Barta bounds for the 3dπ level of FeH²⁶⁺ at R = 0.2

An electron in ℝ³ has H = −½Δ − 26/r_A − 1/r_B in atomic units, with A and B fixed 0.2 apart. With ξ = (r_A+r_B)/0.2 and η = (r_B−r_A)/0.2, 3dπ is ρe^(iφ)f(ξ)g(η), in cylindrical ρ and φ, where f has no node and g has one node. We enclose its energy E without any integral.

Bounds are rounded outwards (lower ones down, upper ones up). Gaps come from the printed bounds.

For E = −50p², 2r_Ar_B(H−E) acts on fg as the sum of
X = −(ξ²−1)∂² − 4ξ∂ + p²(ξ²−1) − 5.4ξ and Y = −(1−η²)∂² + 4η∂ + p²(1−η²) − 5η.
X's lowest eigenvalue α and Y's second β grow with p and cancel at 3dπ, so α + β ≥ 0 at some p proves E ≥ −50p². Barta's inequality, applied between the nodes, keeps them within the ranges of Xf/f and Yg/g for trial functions with the right numbers of nodes. These ratios have poles unless Xf and Yg vanish at the nodes.

From below, take p = 0.9025, t = (ξ−1)/(ξ+1) in [0,1), and f = (ξ+1)^(0.992) e^(−0.9025ξ)h(t). Then Xf/f has the term (1.805×2.992 − 5.4)ξ ≥ 0.00056, and the rest is −3.7746 − 1.9761t − [t(1−t)²h″ + (2 − 3.626t − 1.984t²)h′]/h. Put h = exp(∫v dt) with v = 0.356. That makes the rest
−4.4866 − 0.8119t + 0.9598t² − 0.1267t³,
whose turning and end values are −4.4866 at t = 0, −4.6693 at 0.47 and −4.4655 at 1. Adding the ξ term's 0.00056, α ≥ −4.669.
Put g = (η−0.364)exp(∫v dη) with v = ℓ + (η−0.364)(0.016 − 0.004η), where ℓ ≈ 0.8392 has the least degree that makes Yg vanish at 0.364. Then Yg/g = 0.8145 − 5η − 0.8145η² − (1−η²)(0.7120 + 0.0211η − 0.0064η² − 0.0001η³ + (2×10⁻⁵)η⁴) + 4η(0.8334 + 0.0175η − 0.004η²) − (−4.5789 − 1.6864η − 0.032η² + 0.008η³), the last bracket coming from differentiating the factor (η−0.364). That is
4.6815 − 0.0013η + 0.0056η² − 0.0028η³ − 0.0064η⁴ − 0.0001η⁵ + (2×10⁻⁵)η⁶,
whose turning and end values are 4.6849 at η = −1, 4.6851 at −0.90, 4.6814 at 0.13, 4.6815 at 0.43 and 4.6766 at 1. So β ≥ 4.676, α + β ≥ 0.007, and E ≥ −50(0.9025)² ≥ −40.73. Here and below, coefficients are shown rounded, but each step and value uses the exact ones.

From above, take p = 0.885, and f = (ξ+1)^(1.05) e^(−0.885ξ)h(t). Then Xf/f has the term (1.77×3.05 − 5.4)ξ ≤ −0.0015, and the rest is −3.959 − 2.153t − [t(1−t)²h″ + (2 − 3.44t − 2.1t²)h′]/h. Put h = exp(∫v dt) with v = 0.39. That makes the rest
−4.739 − 0.963t + 1.123t² − 0.152t³,
whose turning and end values are −4.739 at t = 0, −4.959 at 0.47 and −4.730 at 1. Adding the ξ term's −0.0015, α ≤ −4.73.
Put g = (η−0.36)exp(∫v dη) with v = ℓ + (η−0.36)(0.01), where ℓ ≈ 0.827 has the least degree that makes Yg vanish at 0.36. Then Yg/g = 0.783 − 5η − 0.783η² − (1−η²)(0.688 + 0.016η + 0.0001η²) + 4η(0.824 + 0.01η) − (−4.576 − 1.654η − 0.02η²)
= 4.670 − 0.068η − 0.035η² + 0.016η³ + 0.0001η⁴,
whose turning and end values are 4.687 at η = −1, 4.695 at −0.66 and 4.584 at 1. So β ≤ 4.70, α + β ≤ −0.03, and E ≤ −50(0.885)² ≤ −39.1.

At p = 0.9025, α's floor −4.669 becomes −5.76 without the coefficient 0.356. At p = 0.9025, β's floor 4.676 becomes 3.65 with the node 0.364 at 0.314, 3.94 with the node 0.364 at 0.414, 4.59 without the coefficient 0.016 and 4.663 without the coefficient −0.004. Without (ξ+1)^(0.992), Xf/f would fall like −1.79ξ and give no bound.

Tuning p, the nodes and the polynomials in the two exponents, of the listed degrees in t and η, gives these bounds on E. It starts from a fit to the finite-difference results below. The slack is how far the floors lie under α and β at the true p.
degrees | lower | upper | gap/(−E) | slack under α, β | time
0, 1 | −46.5 | −34.2 | 30% | 1, 0.08 | 50 ms
0, 2 | −45.7 | −34.3 | 28% | 1, 0.009 | 0.1 s
1, 3 | −40.7 | −39.5 | 3.0% | 0.02, 0.0008 | 0.1 s
1, 4 | −40.7 | −39.5 | 3.0% | 0.02, 4×10⁻⁵ | 0.1 s
2, 5 | −40.577 | −40.542 | 0.086% | 0.003, 4×10⁻⁶ | 0.2 s
3, 7 | −40.5601 | −40.5566 | 0.0086% | 0.0001, <10⁻⁶ | 0.2 s
4, 9 | −40.55959 | −40.55940 | 0.00047% | 2×10⁻⁵, <10⁻⁶ | 0.2 s

Finite differences, uncertified, give E ≈ −40.5595 and α = −β ≈ −4.680, with g vanishing at η ≈ 0.364.